The head of the 3 ← 0 band of ¹¹³In¹⁹F

For the ¹Σ⁺ state of ¹¹³In¹⁹F, let ρ = r/(1.988 Å) > 0 be the scaled bond length and z = 1 − 1/ρ. At rotational quantum number J, in cm⁻¹,

H_J = 0.2623(−d²/dρ² + J(J + 1)/ρ²) + V, V = 284600z² − 375000z³ − 56000z⁴ − 1062000z⁵ + 10000000z⁶.

The constant B = 0.2623 belongs to the reduced mass 16.262 u. V was fitted to CCSD(T)/def2-TZVPP energies from 1.79 to 2.38 Å (rms error 2 cm⁻¹ about its unrounded minimum) and made to keep a single well outside that range; the rounded numbers define H_J.

Its eigenvalues are E(v, J), v = 0, 1, …. The R branch has lines R(J) = E(3, J + 1) − E(0, J). Find a J at which they stop rising and turn back, and prove it. All claims are about this model, not about experiment.

Bounds, including derived ones, are rounded outwards (lower ones down, upper ones up). Widths come from the rounded bounds, not all of which are printed.

An uncertified grid solution has rotational constants B₀ = 0.261420 and B₃ = 0.256096. With m = J + 1 the lines are then near 1606.72 + 0.517516m − 0.005324m², highest at J ≈ 47.6. The centrifugal term −4Dm³, with D = 0.2623²/284600 = 2.42×10⁻⁷, moves this to 47.0, and the grid's own lines peak at J = 47. A proof needs opposite signs for

R(47) − R(46) = E(3, 48) − E(3, 47) − E(0, 47) + E(0, 46),
R(48) − R(47) = E(3, 49) − E(3, 48) − E(0, 48) + E(0, 47).

Upper bounds alone decide neither. Sharp lower bounds up to v = 3 need a rough one on v = 4. Sturm's theorem gives V ≥ 213000(z − 0.002)² − 4 on z < 1. This Kratzer potential has the exact levels 213000·0.998²·(1 − g/n²) − 4, with g = 213000/0.2623 = 812047.274 and n = v + ½ + √(g + (J + ½)²). Hence E(4, 46) ≥ 2654 (n = 906.835594), E(4, 47) ≥ 2678.1 (n = 906.887680), E(4, 48) ≥ 2702.7 (n = 906.940870) and E(4, 49) ≥ 2727.7 (n = 906.995166).

At J = 48, the 4 functions ρ^(1027.2 + k) exp(−1017ρ), k = 0, 1, 2, 3, have Ritz values θ = 886.1074, 1423.1603, 1954.9206, 2481.5019, rounded up. The residuals (H − θᵢ)φᵢ of the Ritz vectors have the Gram matrix

G ≈ [14.9672, −75.2691, 7.23024, 4.46326; −75.2691, 387.340, −122.677, 55.6081; 7.23024, −122.677, 1002.86, −320.942; 4.46326, 55.6081, −320.942, 1954.64].

The distances to 2702.7 are d = 1816.59, 1279.54, 747.779, 221.198. Lehmann's lower bounds are the eigenvalues of the matrix form of Temple's formula,

θᵢδᵢⱼ − Gᵢⱼ/√(dᵢdⱼ) ≈ [886.0991, 0.0494, −0.0062, −0.0070; 0.0494, 1422.8575, 0.1254, −0.1045; −0.0062, 0.1254, 1953.5794, 0.7891; −0.0070, −0.1045, 0.7891, 2472.6653],

namely E(0, 48) ≥ 886.0990, E(1, 48) ≥ 1422.8574, E(2, 48) ≥ 1953.5782 and E(3, 48) ≥ 2472.6664.

The table's first two rows take their upper bounds from ρ^1027.2 to ρ^1030.2, times exp(−1017ρ), and each later row adds one power at either end. Widths of enclosures are relative to 2B = 0.5246, the spacing of lines near the band's origin. Bounds that are not printed are kept to 7 decimals. Lehmann's times leave out optimizing the Kratzer potential and the exponents.

lower bounds | width of E(0, 48) | width of E(3, 48) | R(47) − R(46) | R(48) − R(47) | time
Kratzer | 8220% | 46000% | [−285, 285] | [−285, 285] | 300 ms
Lehmann, 4 functions | 1.6% | 1680% | [−9, 9] | [−9, 9] | 30 ms
Lehmann, 6 functions | 0.0047% | 1640% | [−9, 9] | [−9, 9] | 30 ms
Lehmann, 8 functions | 5.7×10⁻⁵% | 4.3% | [−0.018, 0.028] | [−0.029, 0.017] | 40 ms
Lehmann, 10 functions | 1.9×10⁻⁵% | 0.049% | [0.00442, 0.00491] | [−0.00658, −0.00602] | 50 ms
Lehmann, 12 functions | 1.9×10⁻⁵% | 0.0057% | [0.004648, 0.004709] | [−0.006312, −0.006250] | 50 ms
Lehmann, 14 functions | 1.9×10⁻⁵% | 1.9×10⁻⁵% | [0.0046781, 0.0046786] | [−0.0062812, −0.0062807] | 60 ms

Both signs are first decided with 10 functions. The last row gives

J | E(0, J) | E(3, J + 1) | R(J)
46 | [836.6382985, 836.6382986] | [2455.8110867, 2455.8110869] | [1619.1727881, 1619.1727884]
47 | [861.1112076, 861.1112077] | [2480.2886742, 2480.2886743] | [1619.1774665, 1619.1774667]
48 | [886.1003922, 886.1003923] | [2505.2715778, 2505.2715780] | [1619.1711855, 1619.1711858]

So the R branch of ¹¹³In¹⁹F turns back at J = 47, about 12.5 cm⁻¹ above the band's origin. The rigid estimate 47.6 is 1 line too late, and the corrected one, 47.0, names the right line.

Gaps and ratios use the printed bounds unless stated. Intermediate decimals and uncertified values are each rounded from full precision.